How much frustration a ferromagnet on a bond-depleted triangular lattice survives, J = (J₁, −1, −1)

Spins 1/2 sit on an infinite triangular lattice with 2/7 of its bonds removed. Its 2D cell has seven sites (A, B1 to B6), and B3(−1,1) is B3 shifted by (−1,1) cells. Each cell's 15 bonds form three symmetry classes:
class 1, J₁ > 0: B1–B5, B1–B6, B2–B3, B2–B4, B3–B4, B5–B6 (making triangles)
class 2, J₂ = −1: A–B1, A–B2, A–B3(−1,1), A–B4(−1,0), A–B5(0,1), A–B6(−1,1) (making six-arm stars)
class 3, J₃ = −1: B1–B3(−1,0), B2–B6, B4–B5(0,1) (making dimers)
H = Σ J Sᵢ·Sⱼ counts each bond once, with ħ = 1. Bound J₁*, the largest J₁ at which the fully polarized state is a ground state.

Bounds are rounded outwards (lower ones down, upper ones up). Gaps and percentages come from the printed bounds.

Let p₁, p₂, p₃ average the singlet projector Π = 1/4 − S·S by class. A cell's energy exceeds the polarized state's by −6J₁p₁ + 6p₂ + 3p₃. Three spins obey aΠ₁₂ + bΠ₂₃ ≥ Π₁₃/(1/a + 1/b) for a, b > 0, like conductances in series. The path B1–B3(−1,0)–A(0,−1)–B5 spans a class-1 bond. Sharing each ferromagnetic coupling among that path's symmetry copies gives 1/2 to each of its two class-2 bonds and 1/2 to its one class-3 bond. So J₁* ≥ 1/(2 × 2 + 2) = 1/6.

To test a magnon, tilt the spins by small angles proportional to u = 5, 3, 1, −3, 11, −11, −1 on A, B1, B2, B3, B4, B5, B6, changing sign with each step along the second axis. A bond's Π is then proportional to (Δu)², and by class Σ(Δu)² is 2 × 4² + 2 × 10² + 2 × 14² = 624, 2 × 2² + 2 × 4² + 2 × 6² = 112 and 2² + 6² = 40. So J₁* ≤ (112 + 40)/624 = 19/78 < 0.244.

Each of these optimized states lies below the polarized one for J₁ over its entry, by interval arithmetic.
state | J₁* ≤
one magnon, with Bloch phases (120°, −120°) per cell | 0.212
21 unentangled spins, repeated by (1,1) (1,−2), with p₁ = 0.26 | 0.227
one 16-site, one 3-site and one 2-site cluster, repeated by (1,1) (1,−2), with p₁ = 0.40 | 0.219
one 16-site, one 3-site and one 2-site cluster joined by three 4-site and one 3-site gate, repeated by (1,1) (1,−2), with p₁ = 0.41 | 0.214
A search for compact bound states of two, three or four magnons found none that beats one magnon.

Spread the coefficients of −6J₁p₁ + 6p₂ + 3p₃ over a cluster to make an operator W, perhaps with added terms whose weights cancel over equivalent places. If W ≥ 0, then summing its symmetry copies shows that no state lies below the polarized one, so J₁* ≥ J₁. Here are six of 50 clusters tried with tuned weights, each the best trade-off of bound and simplicity in its size range, except V, picked as a weaker contrast:
I, B1 with two of its four neighbours and one further site: B1, A, B6, B2
II, B1 with its four neighbours and three further sites: B1, B5, B6, A, B3(−1,0), B2, B4(−1,0), A(0,−1)
III, a class-1 bond with its five neighbours and four further sites: B1, B5, B6, B3(−1,0), A(0,−1), B4(0,−1), A, B2, B4(−1,0), B2(0,−1), A(1,−1)
IV, a class-1 triangle with its six neighbours and three further sites: B1, B5, B6, B2, B3(−1,0), B4(0,−1), A, A(0,−1), A(1,−1), B3, B2(0,−1), B4(−1,0)
V, A with its six neighbours and six further sites: A, B1, B2, B4(−1,0), B5(0,1), B3(−1,1), B6(−1,1), B4, B6, B1(0,1), B3(−1,0), B2(−1,1), B5(−1,1)
VI, a class-1 bond with its five neighbours and seven further sites: B1, B5, B6, B3(−1,0), A(0,−1), B4(0,−1), A, B2, B4(−1,0), B2(0,−1), A(1,−1), B2(−1,0), B6(−1,0), B6(−1,1)
The table has the best J₁ at which a search by Newton's method certified each, to 0.001, with the number of free weights in brackets.
cluster | sites | equal weights | tuned weights | added pair terms | added four-site terms | gap relative to 0.212 | seconds
I | 4 | 0.166 | 0.166 (1) | none free | none free | 22% | 0.1
II | 8 | 0.087 | 0.176 (8) | 0.178 (15) | 0.183 (48) | 14% | 0.9
III | 11 | 0.165 | 0.184 (13) | 0.186 (39)* | not run | 12% | 19
IV | 12 | 0.169 | 0.185 (3) | 0.186 (6) | not run | 12% | 1
V | 13 | 0.166 | none free | none free | not run | 22% | 1
VI | 14 | 0.091 | 0.186 (18) | 0.191 (63) | not run | 9.9% | 68
A * after a bound marks a search that stopped early.

At J₁ = 0.18, number the sites of III from 1 to 11 and share out these weights evenly:
Π, class 1, total −1.08: −0.36 over 1–2; −0.19 over 1–3; −0.16 over 2–3; −0.19 over 4–9; −0.18 over 6–10
Π, class 2, total 6: 1.04 over 1–7; 1.39 over 2–5; 0.53 over 3–11; 0.96 over 4–5; 0.48 over 5–10; 0.57 over 6–11; 0.57 over 7–8; 0.46 over 7–9
Π, class 3, total 3: 1.39 over 1–4; 1.05 over 2–6; 0.56 over 3–8
Interval Cholesky factorization proves W ≥ 0.010 outside the polarized multiplet, where it vanishes, so J₁* ≥ 0.18. The table's 0.184 comes from a separate certificate at that J₁, with the weights tuned to seven decimals.

The best lower bound is the table's entry for VI with added pair terms, whose certificate isn't printed. So 0.191 ≤ J₁* ≤ 0.212. Cluster VI closes 54% of the distance from 1/6 to 0.212. No state tried beats the single magnon's 0.212, but the bounds leave room for one.